Free energy of the spin-½ XYZ model on the ruby lattice with two types of bond at T = 8

The infinite ruby lattice has sites A to F in each cell (x,y). With a bare letter meaning cell 0, the bonds of type 1 are the translates of A–B, A–C, A–D(−1,0), A–E(0,−1), B–C, B–D, B–F(0,−1), C–E and C–F(−1,0); those of type 2 are the translates of D–E, D–F and E–F. Each site has Pauli matrices X, Y, Z, and H is the sum of −XᵢXⱼ − 2 YᵢYⱼ − 3 ZᵢZⱼ over bonds of type 1 and −(1/2) XᵢXⱼ − YᵢYⱼ − (3/2) ZᵢZⱼ over bonds of type 2. Bound f = −T ln tr e^(−H/T) per site.

Bounds are rounded outwards (lower ones down, upper ones up). Gaps and their scale Δ come from the printed numbers, and Δ is rounded up.

Cover the lattice with copies of a tile of N sites. The product of their Gibbs states gives Nf ≤ −T ln tr e^(−H_tile/T) + ⟨cut bonds⟩ (Gibbs–Bogoliubov). For a lower bound, put bonds related by H's symmetries in one class, and divide each coupling in the tile by the share of its class that the tiles keep. H is then the mean of that tiling's symmetric images, and as f is concave in H, Nf is at least the scaled tile's free energy.

The tile 1 = F(−1,0), 2 = A, 3 = B, 4 = C, 5 = D, 6 = E has the trace e^(2.50) + e^(2.49) + e^(1.98) + e^(1.82) + e^(1.68) + … ≈ 121.446, and the cut bonds average zero, so f ≤ −6.3992. Scaling 1–4, 3–5, 4–6 by 2 and 5–6 by 3 makes the trace e^(4.06) + e^(4.03) + e^(3.17) + e^(2.80) + e^(2.71) + … ≈ 297.2, so f ≥ −7.5926.

Now order the sites by y, then x, then letter. Give each a shield, a few earlier sites, and let h be its bonds to earlier sites. By strong subadditivity, f is at least the mean over sites of ⟨h⟩ − T[S(site and shield) − S(shield)]. Each term alone is at least −T ln λmax(R), where R is e^(−h/T) traced over the site.
A has the earlier neighbours D(−1,0), E(0,−1), and R has eigenvalues 2.000, 2.270, 2.605, 2.806. Its shield then grows by F(−1,0), F(0,−1).
B has the earlier neighbours A, F(0,−1), and R has eigenvalues 2.000, 2.270, 2.605, 2.806. Its shield then grows by F(−1,0), E(1,−1).
C has the earlier neighbours B, A, F(−1,0), and R has eigenvalues 2.203 (×4), 2.595 (×2), 3.614 (×2). Its shield then grows by E(1,−1).
D has the earlier neighbour B, and R = 2.203. Its shield then grows by E(1,−1), C, F(1,−1).
E has the earlier neighbours D, C, and R has eigenvalues 2.048, 2.187, 2.350, 2.448. Its shield then grows by F(−1,0), F(1,−1).
F has the earlier neighbours E, D, and R has eigenvalues 2.000, 2.072, 2.151, 2.199. Its shield then grows by F(1,−1), E(1,−1).
So −(4/3) ln(2.806 × 2.806 × 3.614 × 2.203 × 2.448 × 2.199) gives f ≥ −7.77. The Markov entropy decomposition instead minimizes that mean over density matrices that agree wherever their images under H's symmetries overlap, with shields grown to k sites. Its gap to the best tiling's f ≤ −6.3992 is given relative to Δ = 1.38, the most that the best lower bound lets f lie below −T ln 2.
k | unknown averages | f ≥ | gap/Δ | time
1 | 39 | −7.2701 | 63% | 0.2 s
2 | 42 | −7.1922 | 57% | 0.1 s
3 | 138 | −6.9951 | 43% | 0.2 s
4 | 540 | −6.9236 | 38% | 0.9 s

These are some uncertified averages in the density matrices that attain those bounds.
average | k = 1 | k = 2 | k = 4
⟨XX⟩ on A, B | 0.006 | 0.008 | 0.018
⟨YY⟩ on A, B | 0.216 | 0.210 | 0.200
⟨ZZ⟩ on A, B | 0.508 | 0.501 | 0.465
⟨XX⟩ on A, D(−1,0) | 0.009 | 0.013 | 0.026
⟨YY⟩ on A, D(−1,0) | 0.197 | 0.184 | 0.178
⟨ZZ⟩ on A, D(−1,0) | 0.491 | 0.479 | 0.391
⟨XX⟩ on D, E | 0.024 | 0.025 | 0.029
⟨YY⟩ on D, E | 0.136 | 0.132 | 0.111
⟨ZZ⟩ on D, E | 0.393 | 0.387 | 0.296

With translations as the only lattice symmetry, k = 3 gives −7.1025. For comparison, the high-temperature series −T ln 2 − (91/8)T⁻¹ + (21/8)T⁻² + (11563/192)T⁻³ is no bound. It is set beside the bounds on f here.
T | k = 3 ≥ | tiles ≤ | series
32 | −22.536 | −22.407 | −22.532
16 | −11.804 | −11.537 | −11.776
8 | −6.996 | −6.399 | −6.808
4 | −5.508 | −4.266 | −4.511
2 | −5.351 | −3.606 | 1.110